One electron on the bare nuclei of CH₅FOSi (SMILES OC(F)[SiH3])

The 9 nuclei of CH₅FOSi are fixed by this idealized Z-matrix, in bohr and degrees:
O1
C2 O1 2.7
F3 C2 2.55 O1 104
Si4 C2 3.5 O1 118 F3 120
H5 O1 1.85 C2 103 F3 5
H6 C2 2.05 O1 107 H5 −110
H7 Si4 2.8 C2 111 O1 65
H8 Si4 2.8 C2 112 O1 −60
H9 Si4 2.8 C2 111 O1 180
One nonrelativistic electron in ℝ³ has H = −½Δ − Σ Zᵢ/rᵢ in atomic units. We enclose the deepest levels of this ion, CH₅FOSi⁴¹⁺.

Bounds are rounded outwards (lower ones down, upper ones up). Percentages come from the printed numbers.

Near a nucleus Z, the other 8 attract by Φ + U₁ + U₂ + …, where the multipole Uₗ has the angular mean square (Mₗrˡ)²/(2l+1), so M₁ is the field. Its 1s level should be near e = −Z²/2 − Φ. Distances are shown rounded, but all sums use them unrounded.
O1: Φ = 6/2.7 + 9/4.14 + 14/5.33 + 1/1.85 + 1/3.84 + 1/6.37 + 1/6.33 + 1/7.63 ≈ 8.271, so e ≈ −40.271. The fields, 0.82 from C2, 0.53 from F3, 0.49 from Si4, 0.29 from H5 and 4 more, combine to M₁ = 1.75; M₂ = 0.394 and M₃ = 0.165.
F3: Φ = 8/4.14 + 6/2.55 + 14/4.94 + 1/3.80 + 1/3.75 + 1/7.31 + 1/5.88 + 1/5.91 ≈ 8.128, so e ≈ −48.628. The fields, 0.92 from C2, 0.57 from Si4, 0.47 from O1, 0.071 from H6 and 4 more, combine to M₁ = 1.87; M₂ = 0.462 and M₃ = 0.141.
Si4: Φ = 8/5.33 + 6/3.5 + 9/4.94 + 1/6.47 + 1/4.63 + 3×1/2.8 ≈ 6.480, so e ≈ −104.480. The fields, 0.49 from C2, 0.37 from F3, 0.28 from O1, 0.13 from H7 and 4 more, combine to M₁ = 0.999; M₂ = 0.199 and M₃ = 0.078.

Cutting space into disjoint balls and their exterior, with Neumann conditions, lowers every level. For a nucleus alone in a ball of radius d, the slopes of hydrogen's regular s and p solutions at Zd give floors, in units of Z²: Si (d = 1) has its first two levels above −0.501×196 and −0.127×196; F (d = 1.1) has its first two levels above −0.501×81 and −0.142×81; O (d = 1) has its first two levels above −0.501×64 and −0.159×64; C (d = 0.7) has no level under −0.522×36; H (d = 0.6) has no level under −2.557. In C2's ball the others attract by at most Σ Z/(distance − 0.7) ≈ 8/2 + 9/1.85 + 14/2.8 + 1/2.90 + 1/1.35 + 2×1/4.51 + 1/4.54, which rounds up to 15.7. The exterior's potential is harmonic, so it is lowest on some ball's surface. For each ball, here are that attraction, the floors under its first two levels, and the floor under the potential on its surface.
ball | others | first | second | surface
O1 | 11.7 | −43.8 | −21.9 | −19.7
C2 | 15.7 | −34.5 | – | −24.3
F3 | 11.8 | −52.4 | −23.4 | −20.0
Si4 | 8.7 | −106.9 | −33.6 | −22.7
H5 (the worst H) | 14.3 | −16.9 | – | −16.0
So at most 3 levels lie under ρ = −34.5, set by C2's first level, and the ground energy is at least −106.9, against −882 for the united atom. The balls tried give no ρ a full hartree above the 1s levels of C, so those aren't enclosed.

With that count, Temple's lower bound lies about σ²/(−34.5 − e) under the energy of a trial function with variance σ². A plain 1s has σ² ≈ M₁²/Z² + 9M₂²/2Z⁴ + 45M₃²/Z⁶. The factor 1 + Σ Uₗ(1/(lZ²) + r/((l+1)Z)), over l ≤ L, cancels those multipoles and gains about 9M₁²/4Z⁴ + 15M₂²/2Z⁶ + 525M₃²/8Z⁸.
O1: σ² ≈ 1.75²/64 + 0.394²/910 + 0.165²/5825 ≈ 0.048, and with every remainder bounded it is at most 0.049, costing 0.049/5.77 = 0.0085. Polarizing gains 0.0017 + 4.4×10⁻⁶ + 1.1×10⁻⁷, and leaves σ² ≤ 0.00027, 2.9×10⁻⁵, 2.3×10⁻⁵ for L = 1, 2, 3.
F3: σ² ≈ 1.87²/81 + 0.462²/1458 + 0.141²/11810 ≈ 0.043, and with every remainder bounded it is at most 0.044, costing 0.044/14.1 = 0.0031. Polarizing gains 0.0012 + 3.0×10⁻⁶ + 3.0×10⁻⁸, and leaves σ² ≤ 0.00021, 1.4×10⁻⁵, 1.1×10⁻⁵ for L = 1, 2, 3.
Si4: σ² ≈ 0.999²/196 + 0.199²/8537 + 0.078²/167323 ≈ 0.0051, and with every remainder bounded it is at most 0.0052, costing 0.0052/70.0 = 7.4×10⁻⁵. Polarizing gains 5.8×10⁻⁵ + 3.9×10⁻⁸ + 2.7×10⁻¹⁰, and leaves σ² ≤ 5.2×10⁻⁶, 6.5×10⁻⁸, 2.5×10⁻⁸ for L = 1, 2, 3.

Lehmann's method treats the 3 functions together: if (H−λ)(H−ρ) is negative on the span of m of them, m levels lie between λ and ρ. Terms between sites are bounded by Cauchy–Schwarz. This and Ritz's upper bounds take 0.3 s of interval arithmetic. The table has each level's enclosure without polarization, its widths before rounding as L grows, and the best enclosure.
level | near | L=0 | widths at L=1, 2, 3 | best | width/Φ
1 | Si4 | [−104.480284, −104.480209] | 7×10⁻⁸, 9×10⁻¹⁰, 3×10⁻¹⁰ | [−104.480268506, −104.480268505] | 2×10⁻⁸%
2 | F3 | [−48.6312, −48.6281] | 1×10⁻⁵, 8×10⁻⁷, 7×10⁻⁷ | [−48.6293077, −48.6293069] | 1×10⁻⁵%
3 | O1 | [−40.2791, −40.2706] | 5×10⁻⁵, 4×10⁻⁶, 3×10⁻⁶ | [−40.272391, −40.272386] | 6×10⁻⁵%

To more digits O1's e is in [−40.2706968, −40.2706967], so level 3 lies between 0.00168 and 0.00170 below it. The balls' −106.9 was 2.3% too low.